Ten spin-polarized electrons on Haldane's sphere at 2l = 22 with V₁ and V₃ repulsion

N = 10 spin-polarized electrons share the 23 orbitals of one Landau level on a sphere, a finite shell with l = 11. That is one flux quantum above the value 2l = 2 N + 1 of the anti-Pfaffian ν = 1/2 state. With n_m the number of pairs of angular momentum 2l − m (m odd), and Haldane's pseudopotentials V_m as coefficients,
H = n₁ + n₃.
Bound the ground-state energy E.

Bounds are rounded outwards (lower ones down, upper ones up), and the certificate's constant down. Gaps come from the printed numbers.

The 11 numbers n_m ≥ 0 sum to 45. Spread evenly over the pair states they give 14.58, the mean energy of all 1,144,066 states. The occupations 11000000011111110000001 of the L_z orbitals give E ≤ 10.92. An unrestricted determinant (0.1 s) gives E ≤ 10.65. The best vector in 27,718 occupation states (1 s) gives E ≤ 8.94. Gaps to the best upper bound are given as shares of the 5.64 gained below that mean.

Minimizing ⟨H⟩ over mean n_m, under conditions that every state obeys, bounds E from below. The rank-k density multipole has the square G_k = 10 + 2 Σ R_k(m) n_m ≥ 0, where the 6j symbol in R_k(m) = 23(−1)^m{11 11 22−m; 11 11 k} makes it a polynomial in x = (22 − m)(23 − m)/264 − 1: R₁ = x, R₂ = (264 x² + x − 88)/175.
The G_k with k ≤ 1 leave the bound at the trivial 0.
With G₁ and G₂ alone, the minimum 0.42 has n₁ ≈ 0.421, n₅ ≈ 33.80 and n₂₁ ≈ 10.78, where R₂ ≈ 0.350, −0.464, 0.977 and G₁ = G₂ = 0. Dually, with rounded multipliers, every V_m ≥ 0.1703 + 0.8057 R₁ + 0.6438 R₂, and Σ R_k n_m ≥ −5, so E ≥ 45·0.1703 − 5·1.4495 ≥ 0.41.
With G₁, …, G₃ alone, the minimum 3.87 has n₁ ≈ 3.87, n₅ ≈ 25.09, n₁₃ ≈ 5.70 and n₁₅ ≈ 10.33, where R₃ ≈ −0.054, −0.241, 0.281, −0.034 and G₁ = G₂ = G₃ = 0. Dually, again with rounded multipliers, every V_m ≥ 0.2697 + 0.6882 R₁ + 0.6589 R₂ + 0.3059 R₃, so E ≥ 45·0.2697 − 5·1.6530 ≥ 3.87.
With G₁, …, G₆ alone, the minimum 3.95 has n₁ ≈ 3.96, n₅ ≈ 24.75, n₁₃ ≈ 9.35, n₁₅ ≈ 5.62 and n₂₁ ≈ 1.32, where R₆ ≈ −0.443, −0.107, 0.038, −0.369, 0.841 and G₁ = G₂ = G₃ = G₆ = 0.
With G₁, …, G₈ alone, the minimum 4.52 has n₁ ≈ 4.52, n₅ ≈ 21.34, n₉ ≈ 7.48, n₁₁ ≈ 1.43, n₁₅ ≈ 4.49, n₁₇ ≈ 4.45 and n₂₁ ≈ 1.27, where R₈ ≈ −0.225, −0.081, −0.217, −0.146, 0.099, −0.402, 0.727 and G₁ = G₂ = G₃ = G₆ = G₇ = G₈ = 0.
Each row gives the bound, and the multipole that its minimum violates most, both from unrounded n_m.
conditions | E ≥ | gap | worst multipole | time
G_k, k ≤ 1 | 0.00 | 159% | G₂ = −33 | <1 ms
G_k, k ≤ 2 | 0.42 | 151% | G₇ = −29 | <1 ms
G_k, k ≤ 3 | 3.87 | 90% | G₇ = −8.4 | <1 ms
G_k, k ≤ 4 | 3.87 | 90% | G₇ = −8.4 | <1 ms
G_k, k ≤ 5 | 3.87 | 90% | G₇ = −8.4 | <1 ms
G_k, k ≤ 6 | 3.95 | 88% | G₇ = −14 | 1 ms
G_k, k ≤ 8 | 4.52 | 78% | G₁₃ = −6.1 | 2 ms
G_k, k ≤ 10 | 4.52 | 78% | G₁₃ = −6.1 | 3 ms
G_k, k ≤ 12 | 4.53 | 78% | G₁₃ = −6.1 | 2 ms
G_k, k ≤ 16 | 4.77 | 74% | all ≥ 0 | 3 ms

A rounded certificate for the full linear program subtracts
0.351 G₁ + 0.296 G₂ + 0.117 G₃ + 0.027 G₆ + 0.022 G₇ + 0.025 G₁₂ + 0.067 G₁₃ + 0.05 G₁₄
from H, leaving the constant −9.5500 and pair energies ≥ 0.3176. So E ≥ 45·0.3176 − 9.5500 ≥ 4.74. The best trial state's excess of 4.20 over that sits, by unrounded values, in n₃ (46%), G₃ (19%), G₂ (13%), G₁₃ (6%) and G₁₄ (5%), with the other 11% in smaller terms. The unrounded certificate, which isn't printed, proves the stronger 4.77.

For cubic O, O†O + OO† has no three-body part, so it constrains the n_m too. Its positivity for O = a†a†a† (T1: 29 blocks up to 4×4, 40 ms) gives 6.50 (gap 43%). Adding O = a†a†a (T2: 33 blocks up to 11×11, 0.1 s) gives 7.84 (gap 20%). In all, 7.84 ≤ E ≤ 8.94, with the lower bound from the run with T2, whose own certificate isn't printed.

The mean n_m for m ≤ 19 at each optimum, and the structure factor from all the unrounded n_m (uncertified):
m | x | spread evenly | linear program | + T1, T2 | best trial
1 | 0.75 | 7.65 | 4.78 | 5.45 | 5.74
3 | 0.44 | 6.94 | 0 | 2.39 | 3.19
5 | 0.16 | 6.23 | 18.82 | 12.35 | 10.56
7 | −0.09 | 5.51 | 4.45 | 6.12 | 5.81
9 | −0.31 | 4.80 | 4.74 | 6.07 | 6.19
11 | −0.50 | 4.09 | 2.41 | 3.31 | 3.99
13 | −0.66 | 3.38 | 1.18 | 1.53 | 2.44
15 | −0.79 | 2.67 | 1.78 | 2.20 | 2.54
17 | −0.89 | 1.96 | 3.29 | 2.49 | 2.20
19 | −0.95 | 1.25 | 3.55 | 1.96 | 1.54
G_k/10 for k = 1, …, 12, linear program: 0, 0, 0, 2.24, 1.19, 0, 0, 0.19, 1.94, 1.61, 1.23, 0.
+ T1, T2: 0.02, 0.14, 0.42, 1.77, 0.62, 0.39, 0.30, 0.55, 1.15, 1.34, 0.83, 0.46.
Best trial: 0.02, 0.18, 0.68, 1.35, 0.66, 0.45, 0.39, 0.56, 1.02, 1.19, 0.79, 0.50.

With the same H and other fluxes:
2l | E ≥ | E ≤
20 | 9.83 | 10.79
21 | 8.80 | 9.86
22 | 7.84 | 8.94
23 | 6.95 | 7.71
The cusp E(21) + E(23) − 2E(22) lies between −2.13 and 1.89, which leaves its sign open.